The best order of 7 unequal inverse-square repellers in a quartic well

7 classical particles move on the x axis: 4 of kind A (charge q = 1, trap energy 0.25x⁴), 2 of kind B (charge q = 2, trap energy 0.5x⁴) and 1 of kind C (charge q = 9, trap energy 2.25x⁴). A pair at distance r adds qq′/r². Find the order in the ground state, and enclose its energy E₀.

Bounds, including the cost of other orders, are rounded outwards (lower ones down, upper ones up), and the closest rival's energy down and its slack up. Percentages come from the printed bounds.

In a fixed order each pair energy is convex in x′ − x, so it lies above its tangent at trial positions, a constant force 2qq′/r³. The particles then decouple. With G the net force on one from the others, minimizing qx⁴/4 − Gx gives E ≥ E_trial − Σ [qx⁴/4 − Gx + ¾(G⁴/q)^(1/3)] for that whole order. Take AACABBA at −2.432, −1.846, −0.801, 0.268, 0.934, 1.701, 2.399. For each later particle, a row gives the distance, the pair energy and the force on that particle.
A₁ | 0.586, 2.912, 9.939 | 1.631, 3.383, 4.149 | 2.7, 0.137, 0.102 | 3.366, 0.177, 0.105 | 4.133, 0.117, 0.057 | 4.831, 0.043, 0.018
A₂ | 1.045, 8.242, 15.773 | 2.114, 0.224, 0.212 | 2.78, 0.259, 0.186 | 3.547, 0.159, 0.09 | 4.245, 0.055, 0.026
C₃ | 1.069, 7.876, 14.735 | 1.735, 5.98, 6.893 | 2.502, 2.875, 2.298 | 3.2, 0.879, 0.549
A₄ | 0.666, 4.509, 13.541 | 1.433, 0.974, 1.359 | 2.131, 0.22, 0.207
B₅ | 0.767, 6.799, 17.73 | 1.465, 0.932, 1.272
B₆ | 0.698, 4.105, 11.762
particle | G | qx³ | slack
A₁ | −14.37 | −14.384 | 5.8×10⁻⁶
A₂ | −6.348 | −6.291 | 0.00016
C₃ | −4.553 | −4.625 | 0.00015
A₄ | −0.058 | 0.019 | 0.034
B₅ | 1.723 | 1.63 | 0.00082
B₆ | 9.772 | 9.843 | 0.00015
A₇ | 13.834 | 13.807 | 2.2×10⁻⁵
The rows' pair energies sum to 6.769 + 8.939 + 17.61 + 5.703 + 7.731 + 4.105, and the trap adds 25.423. The minimum for AACABBA is therefore in [76.244, 76.280].

trial for AACABBA | lower | upper | gap/E₀
equal spacing 0.8 from −2.4, matched to the equilibrium | −7 | 83 | 118%
equilibrium rounded to 0.1 | 61 | 77 | 21%
equilibrium rounded to 0.01 | 75.79 | 76.29 | 0.66%
equilibrium rounded to 0.001 | 76.244 | 76.280 | 0.047%

The closest rival, AABBACA, taken at −2.47, −1.92, −1.29, −0.54, 0.12, 1.17, 2.32, has the unbalanced forces −0.449, 0.708, −0.168, 0.072, −0.048, −0.099, −0.164, so it can't go below its energy less its slack, 76.479 − 0.051 = 76.428. Certifying all 54 orders (up to reflection) at their equilibria, in interval arithmetic, took 0.1 s. The table has the lowest 14 and the highest two.
rank | order | spacings | E, at least
1 | AACABBA | 0.59, 1.05, 1.07, 0.67, 0.77, 0.70 | 76.2798
2 | AABBACA | 0.56, 0.63, 0.75, 0.66, 1.05, 1.15 | 76.476
3 | ABBAACA | 0.69, 0.74, 0.62, 0.53, 1.03, 1.14 | 76.587
4 | ABABACA | 0.68, 0.62, 0.62, 0.65, 1.04, 1.15 | 76.712
5 | AABBCAA | 0.56, 0.64, 0.78, 1.25, 1.05, 0.59 | 76.778
6 | AACBABA | 0.59, 1.05, 1.24, 0.64, 0.63, 0.69 | 76.895
7 | AABABCA | 0.55, 0.62, 0.62, 0.64, 1.21, 1.15 | 77.105
8 | AAABBCA | 0.55, 0.51, 0.61, 0.77, 1.22, 1.15 | 77.40
9 | AACABAB | 0.58, 1.04, 1.06, 0.66, 0.63, 0.65 | 77.42
10 | AACAABB | 0.58, 1.04, 1.04, 0.53, 0.63, 0.78 | 77.44
11 | ABAABCA | 0.68, 0.61, 0.50, 0.63, 1.20, 1.14 | 77.51
12 | AABACBA | 0.56, 0.64, 0.66, 1.07, 1.21, 0.71 | 77.57
13 | ABACABA | 0.70, 0.66, 1.05, 1.05, 0.66, 0.70 | 77.72
14 | ABAACBA | 0.69, 0.63, 0.53, 1.05, 1.21, 0.71 | 77.76
53 | BAAABAC | 0.61, 0.48, 0.48, 0.59, 0.63, 1.00 | 82.04
54 | BAAAABC | 0.61, 0.48, 0.47, 0.48, 0.60, 1.15 | 82.89
The first equilibrium's energy is at most 76.2799. So 76.2798 ≤ E₀ ≤ 76.2799, and the ground state is AACABBA. Any inequivalent order costs at least 0.19 more, about 0.25% of E₀.